Cutting a C₁₃H₁₃ cation with one hexagon into fragments: lower bounds in the extended Hubbard model

The neutral parent is C₁₃H₁₃, with the SMILES [CH2]c1cccc(C(=C)C=C)c1C=C. Its 13 carbons, numbered in that order, have one π orbital each, and the 13 bonds are 1–2–…–8, 9–10, 11–12–13, 2–11, 6–11 and 7–9. The Hamiltonian is H = −t Σ hᵢⱼ + U Σ nᵢ↑nᵢ↓ + V Σ (nᵢ − 1)(nⱼ − 1), where hᵢⱼ = Σσ (c†ᵢσ cⱼσ + h.c.) hops along a bond. Here t = 1, U = 4 and V = 1 on the bonds, so energies are in units of t.

We bound E₀, the lowest energy of this finite lattice model with 12 π electrons, using interacting pieces of at most six atoms.

Bounds are rounded outwards (lower ones down, upper ones up). Gaps and percentages come from the printed numbers.

From above, the best determinant found, which breaks spin symmetry with |n↑ − n↓| up to 0.81, gives −8.367 and a matrix-product state of bond dimension 200 gives E₀ ≤ −9.899, with a hopping energy of −14.0. For a lower bound, put xᵢ = nᵢ − 1 and qᵢ = xᵢ²/2. Since Σxᵢ = −1, the on-site terms equal 4Σqᵢ − 2, and any multiple μ(Σxᵢ + 1) can be subtracted. If H is cut into pieces, E₀ is at least the sum of their lowest eigenvalues, each taken over all electron numbers N and spins S (Anderson's bound).

Start with the bonds. Each term is shared equally among those of the 13 pieces that contain it. Here μ = −2.4, which leaves a constant of 0.4. Like pieces share a row.

piece | how many | N, S | energy ≥
−h₁₂ + 4q₁ + (4/3)q₂ + 2.4x₁ + 0.8x₂ + x₁x₂ | 2 | 2, 0 | −1.607
−h₂₃ + (4/3)q₂ + 2q₃ + 0.8x₂ + 1.2x₃ + x₂x₃ | 4 | 2, 0 | −1.723
−h₂,₁₁ + (4/3)(q₂ + q₁₁) + 0.8(x₂ + x₁₁) + x₂x₁₁ | 3 | 2, 0 | −1.841
−h₃₄ + 2(q₃ + q₄) + 1.2(x₃ + x₄) + x₃x₄ | 2 | 2, 0 | −1.562
−h₉,₁₀ + 2q₉ + 4q₁₀ + 1.2x₉ + 2.4x₁₀ + x₉x₁₀ | 2 | 2, 0 | −1.363

So E₀ ≥ 0.4 − 2×1.607 − 4×1.723 − 3×1.841 − 2×1.562 − 2×1.363 = −21.079. The pieces' ground states disagree: ⟨q₉⟩ is 0.172 in {9, 10} but 0.216 in {7, 9} (the trial state has 0.125). Moving a little of a term to the piece where it contributes the higher energy raises the sum.

The next table tunes the shares, then adds a free-electron piece that spans the whole graph (its minimum is −Σ|one-electron levels|), and then lets overlapping pieces trade terms Sᵢ·Sⱼ, xᵢxⱼ and longer hops that cancel in the sum. Each entry has its own tuned μ. A piece that lies inside a larger one is dropped. A linking piece is a bond that those rings miss, with its neighbours if that makes at most six.

pieces | how many | atoms in each | equal | tuned | free piece | trades | gap/hopping energy | seconds
bonds | 13 | 2 | −21.06 | −20.61 | −14.25 | −14.25 | 31% | 3.4
stars (an atom and its neighbours) | 9 | 3–4 | −12.68 | −11.40 | −11.40 | −11.30 | 10% | 4.3
connected triples | 17 | 3 | −14.48 | −13.13 | −12.44 | −12.25 | 17% | 5.3
hexagons with linking pieces | 5 | 4–6 | −11.81 | −10.78 | −10.78 | −10.52 | 4.4% | 12
connected sets of four | 26 | 4 | −14.59 | −11.21 | −11.21 | −10.99 | 7.8% | 30
bonds with all their neighbours | 9 | 4–6 | −12.68 | −10.87 | −10.87 | −10.61 | 5.1% | 34

For the hexagons with linking pieces, the three steps remove 54%, 0% and 14% of the equal shares' gap.

Here is a whole certificate on the hexagons with linking pieces, with the shares from the column “tuned” rounded. Here μ = −1.15, which leaves a constant of −0.85. A piece's slack is its mean in the trial state less its bound.

piece | copies | N, S | energy ≥ | slack
−h₁₂ − 0.6h₂₃ − 0.55h₂,₁₁ + 4q₁ + 3.2q₂ + 0.35q₃ + 1.15x₁ + 0.7x₂ + 0.15x₃ + x₁x₂ + 0.4x₂x₃ + 0.35x₂x₁₁ | 1 | 4, 0 | −1.688 | 0.136
−0.4h₂₃ − 0.2h₂,₁₁ − (h₃₄ + h₄₅) − 0.5h₅₆ − 0.25h₆,₁₁ + 0.65(q₂ + q₁₁) + 3.65q₃ + 4q₄ + 3.4q₅ + 0.8q₆ + 0.35(x₂ + x₁₁) + x₃ + x₅ + 1.15x₄ + 0.5x₆ + 0.6x₂x₃ + 0.15(x₂x₁₁ + x₆x₁₁) + x₃x₄ + x₄x₅ + 0.55x₅x₆ | 1 | 5, 1/2 | −2.602 | 0.243
−0.25h₂,₁₁ − 0.3h₆,₁₁ − (h₁₁,₁₂ + h₁₂,₁₃) + 0.15q₂ + 0.2q₆ + 3.05q₁₁ + 4(q₁₂ + q₁₃) + 0.1(x₂ + x₆) + 0.7x₁₁ + 1.15(x₁₂ + x₁₃) + 0.5(x₂x₁₁ + x₆x₁₁) + x₁₁x₁₂ + x₁₂x₁₃ | 1 | 4, 0 | −1.971 | 0.221
−0.5h₅₆ − 0.65h₆₇ − 0.45h₆,₁₁ − 0.4h₇₈ − 0.15h₇₉ + 0.6q₅ + 2.7q₆ + 1.6q₇ + 1.55q₈ + 0.1q₉ + 0.3q₁₁ + 0.15x₅ + 0.45(x₆ + x₈) + 0.5x₇ + 0.05x₉ + 0.1x₁₁ + 0.45x₅x₆ + 0.75x₆x₇ + 0.35x₆x₁₁ + 0.3x₇x₈ + 0.15x₇x₉ | 1 | 5, 1/2 | −1.617 | 0.234
−0.35h₆₇ − 0.6h₇₈ − 0.85h₇₉ − h₉,₁₀ + 0.3q₆ + 2.4q₇ + 2.45q₈ + 3.9q₉ + 4q₁₀ + 0.1x₆ + 0.65x₇ + 0.7x₈ + 1.1x₉ + 1.15x₁₀ + 0.25x₆x₇ + 0.7x₇x₈ + 0.85x₇x₉ + x₉x₁₀ | 1 | 4, 0 | −2.116 | 0.111

So E₀ ≥ −0.85 − 1.688 − 2.602 − 1.971 − 1.617 − 2.116 = −10.844. The slacks add up to 0.945, which is this certificate's gap, and 26% of that lies in the piece on {2, 3, 4, 5, 6, 11}. The best entry in the table of all the cuts gives −10.52 ≤ E₀ ≤ −9.899.